Bounds on the charge dispersion of a superconducting island with Josephson energy −8 cos φ + 2 cos 2φ + 1.2 cos 6φ

A superconducting island has H = 4(n − g)² + V in units of its charging energy e²/2C, with V = −8 cos φ + 2 cos 2φ + 1.2 cos 6φ. The phase φ has period 2π, and n = −i d/dφ counts Cooper pairs, with no cut-off. The offset charge is g. Bound the charge dispersion, Δ, which is the ground energy at g = ½ minus that at g = 0.

Bounds, including derived ones, are rounded outwards (lower ones down, upper ones up). The relative width of Δ's interval comes from the printed numbers.

Gauging g away makes ψ periodic at g = 0 and antiperiodic at g = ½. Let E₀ be the lowest periodic level, and E₊ and E₋ the lowest even and odd antiperiodic ones, so that Δ = min(E₊, E₋) − E₀. In z = cos φ, V = 38.4z⁶ − 57.6z⁴ + 25.6z² − 8z − 3.2. Each of these states has the sign of a known function G, so μₜ = ∫zᵗ Gψ dφ are moments of a positive measure (Handy and Bessis). Write (H − E)Gh = GR, with primes for d/dz. Then ∫GRψ = 0 for h = zᵗ is their recursion, and their Hankel minors are nonnegative.
For E₀, with G = 1 and μ₀ = 1:
  R = (4z² − 4)h″ + 4zh′ + (38.4z⁶ − 57.6z⁴ + 25.6z² − 8z − 3.2 − E)h
  38.4μₜ₊₆ − 57.6μₜ₊₄ + 25.6μₜ₊₂ − 8μₜ₊₁ + [0.8(5t² − 4) − E]μₜ − 4t(t − 1)μₜ₋₂ = 0
  μ₆ = (16 + 5E + 40μ₁ − 128μ₂ + 288μ₄)/192
  μ₇ = (−4μ₁ + 5Eμ₁ + 40μ₂ − 128μ₃ + 288μ₅)/192
  μ₈ = (128 + 15E + 120μ₁ − 512μ₂ + 10Eμ₂ + 80μ₃ + 608μ₄)/384
  μ₄μ₆ − μ₅² = (16μ₄ + 5Eμ₄ + 40μ₁μ₄ − 128μ₂μ₄ + 288μ₄² − 192μ₅²)/192 ≥ 0
For E₊, with G = cos(φ/2) and μ₀ = 1:
  R = (4z² − 4)h″ + (8z − 4)h′ + (38.4z⁶ − 57.6z⁴ + 25.6z² − 8z − 2.2 − E)h
  38.4μₜ₊₆ − 57.6μₜ₊₄ + 25.6μₜ₊₂ − 8μₜ₊₁ + [0.2(20t² + 20t − 11) − E]μₜ − 4tμₜ₋₁ − 4t(t − 1)μₜ₋₂ = 0
  μ₆ = (11 + 5E + 40μ₁ − 128μ₂ + 288μ₄)/192
  μ₇ = (20 − 29μ₁ + 5Eμ₁ + 40μ₂ − 128μ₃ + 288μ₅)/192
  μ₈ = (113 + 15E + 200μ₁ − 602μ₂ + 10Eμ₂ + 80μ₃ + 608μ₄)/384
  μ₄μ₆ − μ₅² = (11μ₄ + 5Eμ₄ + 40μ₁μ₄ − 128μ₂μ₄ + 288μ₄² − 192μ₅²)/192 ≥ 0
For E₋, with G = sin(φ/2) and μ₀ = 1:
  R = (4z² − 4)h″ + (8z + 4)h′ + (38.4z⁶ − 57.6z⁴ + 25.6z² − 8z − 2.2 − E)h
  38.4μₜ₊₆ − 57.6μₜ₊₄ + 25.6μₜ₊₂ − 8μₜ₊₁ + [0.2(20t² + 20t − 11) − E]μₜ + 4tμₜ₋₁ − 4t(t − 1)μₜ₋₂ = 0
  μ₆ = (11 + 5E + 40μ₁ − 128μ₂ + 288μ₄)/192
  μ₇ = (−20 − 29μ₁ + 5Eμ₁ + 40μ₂ − 128μ₃ + 288μ₅)/192
  μ₈ = (113 + 15E + 40μ₁ − 602μ₂ + 10Eμ₂ + 80μ₃ + 608μ₄)/384
  μ₄μ₆ − μ₅² = (11μ₄ + 5Eμ₄ + 40μ₁μ₄ − 128μ₂μ₄ + 288μ₄² − 192μ₅²)/192 ≥ 0

An h with R > 0 contradicts this, and so excludes E. For G = 1 and E = −4.2,
  h = −z⁶ + 1.4z⁴ − 0.2z³ + 2z + 2.4
  h′ = −6z⁵ + 5.6z³ − 0.6z² + 2
  h″ = −30z⁴ + 16.8z² − 1.2z
  R = −38.4z¹² + 111.36z¹⁰ − 7.68z⁹ − 106.24z⁸ + 96.32z⁷ − 17z⁶ − 131.52z⁵ + 74.36z⁴ + 43.8z³ − 21.76z² − 4.4z + 2.4
R is positive for −1 < z < 1, with minimum 0.16 at z ≈ 0.916. As h > 0 too, the local energy E + R/h exceeds E, and E₀ > −4.2 (Barta).
For G = 1 and E = −3.2,
  h = z⁶ − 1.2z⁴ − 0.2z² − 3z − 2.2
  h′ = 6z⁵ − 4.8z³ − 0.4z − 3
  h″ = 30z⁴ − 14.4z² − 0.4
  R = 38.4z¹² − 103.68z¹⁰ + 87.04z⁸ − 123.2z⁷ + 40.32z⁶ + 182.4z⁵ − 75.2z⁴ − 75.2z³ + 22.08z² + 5.6z + 1.6
R is positive for −1 < z < 1. Here h changes sign at z ≈ −0.868. Kept only where h < 0, so that hR < 0, the test function is a trial state of energy below E, so E₀ < −3.2.
For G = cos(φ/2) and E = −3.723,
  h = z⁸ − 100z⁷ − 220z⁶ + 100z⁵ + 328z⁴ − 37z³ − 112z² + 562.5z + 892.8
  h′ = 8z⁷ − 700z⁶ − 1320z⁵ + 500z⁴ + 1312z³ − 111z² − 224z + 562.5
  h″ = 56z⁶ − 4200z⁵ − 6600z⁴ + 2000z³ + 3936z² − 222z − 224
  R = 38.4z¹⁴ − 3840z¹³ − 8505.6z¹² + 9600z¹¹ + 25292.8z¹⁰ − 9748.8z⁹ − 27736.077z⁸ + 5466.9z⁷ + 13612.46z⁶ − 1738.9z⁵ − 2856.936z⁴ + 215.649z³ + 197.104z² − 1.7125z + 5.7344
R is positive for −1 < z < 1, with minimum 0.39 at z ≈ 0.811. Also h > 0, so E₊ > −3.723.
For G = cos(φ/2) and E = −3.706,
  h = −z⁸ + 200z⁷ + 450z⁶ − 200z⁵ − 670z⁴ + 75z³ + 230.4z² − 1150z − 1821
  h′ = −8z⁷ + 1400z⁶ + 2700z⁵ − 1000z⁴ − 2680z³ + 225z² + 460.8z − 1150
  h″ = −56z⁶ + 8400z⁵ + 13500z⁴ − 4000z³ − 8040z² + 450z + 460.8
  R = −38.4z¹⁴ + 7680z¹³ + 17337.6z¹² − 19200z¹¹ − 51673.6z¹⁰ + 19528z⁹ + 57069.854z⁸ − 12066.8z⁷ − 27847.74z⁶ + 4818.8z⁵ + 5578.82z⁴ − 850.25z³ − 281.0176z² − 7.1z + 14.374
R is positive for −1 < z < 1, with minimum 1.2 at z ≈ 0.955. Here h < 0, so the local energy E + R/h is below E, and E₊ < −3.706.
Together these prove only E₊ − E₀ < 0.494. The table has the best bounds found as more moments are used, each with an exactly checked h. Diagonalization guides the search for E.

moments up to | E₀ | E₊ | E₋ | Δ | seconds
z⁶ | [−7.2, 11.3] | [−6.2, 12.3] | [−6.2, 12.3] | ≤ 19.5 | 0.08
z⁸ | [−5.0, −2.3] | [−5.0, −2.4] | [0.3, 3.5] | ≤ 2.6 | 0.09
z¹⁰ | [−5.0, −2.5] | [−4.9, −2.5] | [0.4, 2.7] | ≤ 2.5 | 0.1
z¹² | [−4.05, −3.38] | [−3.84, −3.61] | [1.11, 2.1] | ≤ 0.44 | 0.1
z¹⁶ | [−3.753, −3.741] | [−3.7192, −3.7098] | [1.5136, 1.5215] | [0.0218, 0.0432] | 0.2
z²⁰ | [−3.747239, −3.747209] | [−3.714612, −3.714594] | [1.517589, 1.517612] | [0.032597, 0.032645] | 0.4

The last interval for Δ has a width of 0.0015 times its midpoint. At g = ½ the ground state is even about φ = 0 in this gauge, and the first excitation energy lies in [5.232183, 5.232224].

The same method gives Δ as the capacitance is scaled, with V and the unit of energy kept.

factor | Δ
0.5 | [0.292943, 0.292957]
1 | [0.032597, 0.032645]
2 | [0.001634337, 0.001634408]
3 | [0.00017395, 0.00017418]